An off-centre donor in a parabolic dot

The confinement has ω_x = 0.5, ω_y = 0.5 and ω_z = 4. In effective atomic units and without spin, H = ½p² + 0.125(x − 2)² + 0.125y² + 8z² − 1/r. Enclose E, the lowest level with even parity under y → −y and even parity under z → −z, in the 3D continuum.

Bounds, including intermediate ones, are rounded outwards (lower ones down, upper ones up). Gaps and percentages come from the printed numbers.

Expanded, H = H₀ − 1/r with H₀ = ½p² + 0.125ρ² + 8z² − ½x + 0.5, where ρ² = x² + y². Its normal modes have Ω = 0.5 along x; Ω = 0.5 along y; Ω = 4 along z. So its spectrum in the sector starts at E₀ = 2.5.

Dropping the harmonic terms leaves the Coulomb level n = 1, so E ≥ −1/2. Giving 0.26p² to the attraction puts its level n = 1 at −0.5/0.52. Then H₀ − 0.26p² starts at 2.5·√0.48 ≥ 1.7320. Together, E ≥ 0.7704. From above, the trial function e^(−λr) with nℓ, abs(m) = 1s, 0 has ⟨H⟩ = 0.5λ² − λ + 0.5 + 8.25/λ², and λ = 2.3 gives E ≤ 2.4046.

To prove E ≥ ε, show that H − ε has no negative eigenvalue. For a share t of the kinetic energy, write H − ε = [t(p² + λ²)/2 − 1/r] + W. The bracket is diagonal in the Sturmians, which are Coulomb functions with the common exponent λ and ⟨1/r⟩ = 1. Its entries are tλn − 1, with n = radial nodes + ℓ + 1, so only the first few are negative. If W ≥ 0, then W ≥ WP(PWP)⁻¹PW for any projector P (Aronszajn), and with P on a few Sturmians that leaves a finite matrix. For one function φ, with w = ⟨s, Wφ⟩ on each Sturmian s, the determinant changes sign, so that one negative eigenvalue is lifted, if ⟨φ, Wφ⟩ + Σw²/(tλn − 1) < 0. Sturmians left out of a table have w = 0.

Take t = 0.23, λ = 3 and ε = 1.15. Then H₀ − 0.115p² starts at 2.5·√0.77 ≥ 2.1937. That is at least ε + tλ²/2 = 2.185, so W ≥ 0. For the single Sturmian φ with nℓ, abs(m) = 1s, 0,
  Wφ = [2.31/r − 5.15 + 0.125ρ² + 8z² − ½x]φ.
The table has each operator's element between s and φ at λ = 1. By scaling, w is their sum with the weights −5.15/3 ≈ −1.7167, 0.125/3³ ≈ 0.0046296, 8/3³ ≈ 0.29630 and −0.5/3² ≈ −0.055556, plus 2.31 for s = φ.
s (nℓ, abs(m)) | overlap | ρ² | z² | x | w | tλn − 1 | w²/(tλn − 1)
1s, 0 | 1 | 2 | 1 | 0 | 0.8989 | −0.31 | −2.607
2s, 0 | −√2/2 | −3√2 | −3√2/2 | 0 | 0.5657 | 0.38 | 0.8421
2p, 1 | 0 | 0 | 0 | −√2 | 0.07857 | 0.38 | 0.01625
3s, 0 | 0 | 2√3 | √3 | 0 | 0.5292 | 1.07 | 0.2617
3p, 1 | 0 | 0 | 0 | √2/2 | −0.03928 | 1.07 | 0.0014
3d, 0 | 0 | −√6 | √6 | 0 | 0.7144 | 1.07 | 0.4770
4s, 0 | 0 | −1 | −1/2 | 0 | −0.1528 | 1.76 | 0.01327
4d, 0 | 0 | 1 | −1 | 0 | −0.2917 | 1.76 | 0.04835
The last column and ⟨φ, Wφ⟩ = 0.8989 add up to −0.048 < 0. That lifts the bracket's only negative entry, so E ≥ 1.15.

Now P takes all Sturmians with n ≤ N. The upper bound is Rayleigh–Ritz's in the same shells, with its own λ, and both are checked in interval arithmetic.
N | functions | λ | t | lower | upper | gap/binding | seconds, given λ
1 | 1 | 2.8 | 0.25 | 1.15 | 2.41 | 1.3 | 0.01
2 | 3 | 4 | 0.14 | 1.19 | 2.16 | 1.0 | 0.01
3 | 7 | 3 | 0.19 | 1.35 | 1.74 | 0.41 | 0.01
5 | 22 | 4 | 0.108 | 1.486 | 1.622 | 0.14 | 0.02
7 | 50 | 4 | 0.103 | 1.534 | 1.578 | 0.047 | 0.04
10 | 125 | 4 | 0.102 | 1.5523 | 1.5619 | 0.010 | 0.1
14 | 308 | 5 | 0.0684 | 1.55664 | 1.55779 | 0.0012 | 0.6
17 | 525 | 5 | 0.0684 | 1.55716 | 1.55737 | 2.2e-4 | 2
The binding energy obeys 0.94263 ≤ E₀ − E ≤ 0.94284, and relative gaps use its lower end. The earlier lower bounds fall short of the best upper one by 218% (free atom), 83% (shared kinetic energy) and 43% (one-function projection). For a host like ZnSe (mass 0.16, permittivity 9) the energy unit is 53.8 meV, so this level lies about 50.7 meV below E₀.

Keeping only the lowest angular momenta, at N = 14 and the same λ, with t searched afresh:
max ℓ | its weight in ψ at N = 17 (uncertified) | lower | upper
0 | 0.7936 | 1.10 | 2.12
1 | 0.0609 | 1.20 | 2.10
2 | 0.1037 | 1.43 | 1.71
3 | 0.0151 | 1.43 | 1.69
4 | 0.0170 | 1.510 | 1.609

The best Ritz function's moments (uncertified), with the first trial's in brackets, are ⟨1/r⟩ ≈ 1.52 (2.30), ⟨x²⟩ ≈ 0.741 (0.189), ⟨y²⟩ ≈ 0.444 (0.189), ⟨z²⟩ ≈ 0.115 (0.189) and ⟨x⟩ ≈ 0.420 (0).

Other levels, bounded the same way:
sector | level | lower | upper | level − E ≥ | ≤
even in y, odd in z | 1 | 5.836 | 5.852 | 4.278 | 4.295
odd in y, even in z | 1 | 2.525 | 2.543 | 0.967 | 0.986

Varying a factor on the confining frequencies:
factor | E₀ | binding at least | at most
0.3 | 0.75 | 0.86280 | 0.86281
0.7 | 1.75 | 0.97391 | 0.97406
1 | 2.5 | 0.94263 | 0.94284
1.4 | 3.5 | 0.8190 | 0.8283
So the binding energy isn't monotonic in it.